A nuclear rotor with two frozen quasiparticles at spin 21: bounds from sums of squares

A rigid core with rotational constants a_k = 3, 6, 1 carries a fixed angular momentum j = (11/2, 0, 11/2). Its energy is Σ a_k (S_k − j_k)², less the constant 121. On the 43 states of S = 21, with [S_x, S_y] = iS_z,
H = 3 S_x² + 6 S_y² + S_z² − 33 S_x − 11 S_z.
Bound the lowest eigenvalue E.

Bounds are rounded outwards (lower ones down, upper ones up). Gaps and percentages come from the printed numbers, unless stated otherwise.

A coherent state along the unit vector n has ⟨S_x²⟩ = 430.5 n_x² + 10.5, so ⟨H⟩ = 1291.5 n_x² + 2583 n_y² + 430.5 n_z² − 693 n_x − 231 n_z + 105. At n = (0.35, 0, √0.8775), E ≤ 182.04. At the unrounded minimum the curvatures of ⟨H⟩/S are 83.592 and 216.75, so harmonic fluctuations would lower its 182.029 by (√216.75 − √83.592)²/4, to 174.246 (uncertified). With m the projection on the unrounded best n, the states m = 20 and 19 lie 150 and 294 above m = 21, and |⟨21|H|19⟩| ≈ 47.6. Mixing m ≥ 19 gives E ≤ 174.497, m ≥ 17 gives E ≤ 173.896, m ≥ 13 gives E ≤ 173.837 and m ≥ 5 gives E ≤ 173.836.

Berezin–Lieb. H is an integral over coherent-state projectors, which resolve the identity, of a function found by S_x → 22 n_x and S_x² → 22·22.5 n_x² − 11. So E is at least that function's minimum on the sphere. The function is 1485 n_x² + 2970 n_y² + 495 n_z² − 726 n_x − 242 n_z − 110. Adding −366.3 (n² − 1) and completing squares, E ≥ −110 + 366.3 − 363²/1118.7 − 121²/128.7 ≥ 24.75.

Real squares. Adding −0.73 times the Casimir S_x² + S_y² + S_z² = 462 gives H − 337.26 = 2.27 S_x² + 5.27 S_y² + 0.27 S_z² − 33 S_x − 11 S_z. Completing each square, E ≥ 337.26 − 16.5²/2.27 − 5.5²/0.27 ≥ 105.28. Equality would need the sharp values S_x ≈ 7.27, S_y = 0 and S_z ≈ 20.4, against ΔS_x ΔS_y ≥ |⟨S_z⟩|/2 ≈ 10.2.

Complex squares are positive too, and bring in the commutators:
A = 2.195 S_x + 3.355 iS_y − 16.443, A†A = 4.818025 S_x² + 11.256025 S_y² − 72.18477 S_x − 7.364225 S_z + 270.372249,
B = 0.195 S_z − 0.114 iS_y − 3.8225, B†B = 0.012996 S_y² + 0.038025 S_z² − 0.02223 S_x − 1.490775 S_z + 14.61150625.
With −0.805 times the Casimir,
H − 371.91 = 2.195 S_x² + 5.195 S_y² + 0.195 S_z² − 33 S_x − 11 S_z = A†A/2.195 + B†B/0.195 + r S_y² − 16.443²/2.195 − 3.8225²/0.195,
where r = 5.195 − 3.355²/2.195 − 0.114²/0.195 ≈ 0.00032 > 0. So E ≥ 371.91 − 16.443²/2.195 − 3.8225²/0.195 ≥ 173.802.

Diagonalization gives E ≤ 173.83548, which is about 8.19 below the best coherent state's 182.029. Gaps are shares of that 8.19. The ground state's unrounded moments give ⟨A†A/2.195⟩ ≈ 0.00065, ⟨B†B/0.195⟩ ≈ 0.030 and ⟨r S_y²⟩ ≈ 0.0021. The harmonic estimate is too high by 5.0%. The best sums of squares of polynomials of degree d in the spin give these bounds, beside the (uncertified) moments of their dual solutions. Each row has its own certificate, which isn't printed, so d = 1 can beat the rounded squares above.
d | operators | E ≥ | gap | ⟨S_x²⟩ | ⟨S_y²⟩ | ⟨S_z²⟩ | ⟨S_x⟩ | ⟨S_z⟩ | time
1 | 4 | 173.80530 | 0.37% | 71.03 | 6.40 | 384.57 | 7.49 | 19.55 | 30 ms
2 | 9 | 173.83546 | 0.00024% | 70.99 | 6.41 | 384.60 | 7.49 | 19.55 | 70 ms
exact | – | 173.83547 | – | 70.99 | 6.41 | 384.60 | 7.49 | 19.55 | –

For other spins, with the linear terms multiplied by S/21, the energy, that scale and each method's gap are below. The row S = 21 uses the figures above, and the others unrounded ones.
S | E ≤ | scale | Berezin–Lieb | real squares | d = 1 | d = 2
5 | 24.72 | 2.24 | 1694% | 712% | 106% | 0.74%
21/2 | 64.22 | 4.25 | 1792% | 801% | 0.49% | ≤0.01%
21 | 173.84 | 8.19 | 1820% | 837% | 0.37% | 0.00024%
42 | 528.16 | 16.1 | 1830% | 854% | 0.21% | ≤0.01%
84 | 1777.25 | 32.0 | 1836% | 862% | 0.11% | ≤0.01%